Is there a bond in the 8iδ state of LiHe⁴⁺?

An electron in ℝ³ has H = −½Δ − 3/r_A − 2/r_B in atomic units, with A and B fixed R apart. In ξ = (r_A+r_B)/R and η = (r_B−r_A)/R, the level that becomes 8i in the united atom, 8iδ, has axial angular momentum m = 2, one node in ξ and 4 nodes in η. With its energy E(R), does W = E + 6/R have a well, or dip under its limit at infinite R?

Bounds are rounded outwards (lower ones down, upper ones up), with distances after "good to" rounded up. The percentage and the limit on t come from the printed numbers, and are rounded down.

4dδ, 5fδ, 6gδ, 7hδ and 8iδ never cross, so at large R they end at −9/32 (n = 4 on A), −9/50 (n = 5 on A), −1/8 (n = 4 on B), −1/8 (n = 6 on A) and −9/98 (n = 7 on A), 8iδ with parabolic numbers n₁ = 1, n₂ = 3. There W ≈ −9/98 + 4/R − 14/R² + 392/(3R³) (uncertified), which repels at long range through the charges 2 and 2 of the fragments.

With E = −2p²/R², 2r_Ar_B(H−E) is the sum of X = −∂(ξ²−1)∂ + 4/(ξ²−1) + p²(ξ²−1) − 5Rξ on ξ > 1 and Y = −∂(1−η²)∂ + 4/(1−η²) + p²(1−η²) − Rη on |η| < 1. X's second eigenvalue α and Y's fifth β grow with p and cancel at the level, so 8iδ lies above a trial energy exactly when α + β > 0 there. On Laguerre and Legendre series, X and Y are diagonal plus a sum of squares. Dropping the squares beyond a cut gives exact floors under α and β, and zeroing the coefficients beyond it gives ceilings. At R = 34, cuts at N Laguerre and L Legendre terms give:
N | L | W ≥ | W ≤ | above −9/98?
3 | 6 | −0.0724 | 0.0188 | yes
3 | 8 | −0.0257 | 0.0096 | yes
3 | 10 | 0.0005 | 0.0079 | yes
4 | 12 | 0.0062 | 0.0068 | yes

By the virial theorem the product RE falls as R grows, with slope −⟨−½Δ⟩. So a floor under E at R keeps W ≥ −9/98 inwards as far as (RE + 6)/(−9/98). From R = 200:
E(200) ≥ −0.103, so RW ≥ 200×(−0.103) + 6 = −14.6, good to 159.
E(159) ≥ −0.105, so RW ≥ 159×(−0.105) + 6 = −10.695, good to 117.
E(117) ≥ −0.11, so RW ≥ 117×(−0.11) + 6 = −6.87, good to 75.
E(75) ≥ −0.121, so RW ≥ 75×(−0.121) + 6 = −3.075, good to 34.
E(34) ≥ −0.17, so RW ≥ 34×(−0.17) + 6 = 0.22, which isn't negative.
These 5 steps (80 ms) prove W ≥ −9/98 for all R ≤ 200. They exclude neither a well above −9/98 nor one beyond 200. The 4/R alone would allow steps of 4/(9/98) ≈ 43.6; the first is 41, and the shortest but the last 41.

At R = 34, E ≤ −0.16976 lies at least 0.0779 under −9/98, which is at least 44.1% of the repulsion 6/34. Multiplying both charges by t and dividing R by t multiplies E by t² and the repulsion by t³, so 8iδ would dip under its limit for t < 0.441.